Completing the square for HeH₈⁹⁺ as a centred square antiprism

Nucleus 1 (charge 2) is at (0,0,0); nuclei 2–5 (charge 1) are at height z = 0.8, 0.56 from the z axis, at azimuths 0°, 90°, 180° and 270°; nuclei 6–9 (charge 1) are at height z = −0.8, 0.56 from the z axis, at azimuths 45°, 135°, 225° and 315°. They are held fixed. An electron in ℝ³, at distances r₁, …, r₉ from them, has H = −½Δ − 2/r₁ − 1/r₂ − … − 1/r₉ in atomic units. We bound its ground energy E from below by an inequality that holds point by point.

Bounds are rounded outwards (lower ones down, upper ones up). Gaps, and the percentages of them closed, come from the printed numbers.

For any real vector field F, ‖∇ψ + Fψ‖² ≥ 0 shows that E is at least the infimum of W = V + ½div F − ½|F|², V being H's potential. With unit vectors uᵢ pointing away from the nuclei, div uᵢ = 2/rᵢ. So F = 2u₁ + u₂ + u₃ + u₄ + u₅ + u₆ + u₇ + u₈ + u₉ cancels V exactly, but reaches |F| = 10 far away and proves only E ≥ −50.

The point group D₄d makes the sites within {2–9} equivalent. The distances are
site | to 1 | to 2–9
1 | – | 0.977 (×8)
2 | 0.977 | 0.792 (×2), 1.12, 1.66 (×2), 1.91 (×2)

Keep those cusps but let F = Σ fᵢuᵢ weaken with tᵢ = rᵢ/(rᵢ + 1). Then V + ½div F = Σ [(fᵢ − Zᵢ)/rᵢ + ½uᵢ·∇fᵢ], Zᵢ being the charges. Tuning the coefficients, and then searching among round ones nearby, gives
f₁ = 2 − t₁ + 3.5t₁² + 4t₁(t₂+t₃+t₄+t₅+t₆+t₇+t₈+t₉),
f₂ = 1 − 3t₂ − 4.5t₂² + 3t₂t₁ + 0.5t₂(t₃+t₅) − 1.5t₂t₄ − 0.5t₂(t₆+t₉) + 0.5t₂(t₇+t₈),
and the others by symmetry. Far away every t is 1, so Σ fᵢ = 36.5 + 8×(−4) = 4.5 and W = −10.125. At some nearer points, in floating point, with W from the two rounded columns before it:
point | all tᵢ | all fᵢ | V + ½div F | ½F² | W
midway 2–3 | 0.47 0.28 0.28 0.47 0.47 0.62 0.64 0.65 0.64 | 9.94 0.10 0.10 −0.77 −0.77 −1.78 −2.02 −2.25 −2.02 | −8.187 | 1.748 | −9.935
midway 1–2 | 0.33 0.33 0.43 0.48 0.43 0.56 0.59 0.59 0.56 | 7.24 −0.23 −0.78 −1.06 −0.78 −1.66 −1.95 −1.95 −1.66 | −9.030 | 1.235 | −10.265
midway 2–4 | 0.44 0.36 0.36 0.36 0.36 0.63 0.63 0.63 0.63 | 9.27 −0.24 −0.24 −0.24 −0.24 −2.03 −2.03 −2.03 −2.03 | −8.770 | 1.316 | −10.086
midway 2–6 | 0.34 0.45 0.50 0.57 0.55 0.45 0.55 0.57 0.50 | 7.71 −0.93 −1.25 −1.72 −1.57 −0.93 −1.57 −1.72 −1.25 | −7.504 | 2.757 | −10.261
midway 2–7 | 0.18 0.49 0.47 0.51 0.52 0.47 0.49 0.52 0.51 | 4.75 −1.40 −1.26 −1.57 −1.66 −1.26 −1.40 −1.66 −1.57 | −8.103 | 2.256 | −10.359
At a nucleus W stays finite, but can depend on the direction of approach: −9.96 at 1 and −9.35 ± 0.94 at 2. The lowest value that a search finds is −10.402, at the distances 0.40, 0.69, 0.68, 0.69, 0.69, 1.3, 1.3, 1.3, 1.3 from the nuclei. Points prove nothing between them, so interval arithmetic covers space, up to symmetry, with about 500000 boxes, and proves W ≥ −10.41 in all of them and beyond. Hence E ≥ −10.41.

W is concave in the coefficients, so tuning them is a convex problem. The proved floors below come from unrounded coefficients, tuned with a penalty on their size and a margin far away to spare boxes; the last column is the optimum without those, on sample points and uncertified. If ten million boxes give no proof, the penalty is raised, and the table counts only the last try. Gaps are measured from the top of −10.0714 ≤ E ≤ −10.0674, which 18 Sturmian shells give in 4.7 s.
terms in fᵢ | coefficients | E ≥ | gap/(−E) | boxes | time | optimum
tᵢ | 2 | −12.6 | 25% | 2000 | 1.4 s | −12.5
up to tᵢ² | 4 | −11.8 | 17% | 20000 | 1.6 s | −11.7
up to tᵢ⁴ | 8 | −10.64 | 5.7% | 2000000 | 10 s | −10.60
up to tᵢ², tᵢtⱼ | 10 | −10.24 | 1.7% | 1000000 | 18 s | −10.22
up to tᵢ³, tᵢtⱼ | 12 | −10.18 | 1.1% | 4000000 | 55 s | −10.17
up to tᵢ⁴, tᵢtⱼ, tᵢ²tⱼ, tᵢtⱼ² | 26 | −10.101 | 0.33% | 2000000 | 46 s | −10.081

From the optimum −11.7, two more powers of tᵢ close 67% of the gap, and the products tᵢtⱼ instead close 91%. In the second row, 65% of the optimum's Lagrange multipliers sit within 0.05 of {2–9}, where W swings over −9.26 ± 2.44 with the direction. With the products that swing is ± 0.34. Leaving out one product and its symmetric partners lowers the optimum −10.22 to −10.35 for t₁t₂ (0.977 apart), but widens the fourth row's optimal gap by under a fifth for t₂t₃ (0.792 apart), t₂t₄ (1.12 apart), t₂t₆ (1.66 apart) or t₂t₇ (1.91 apart).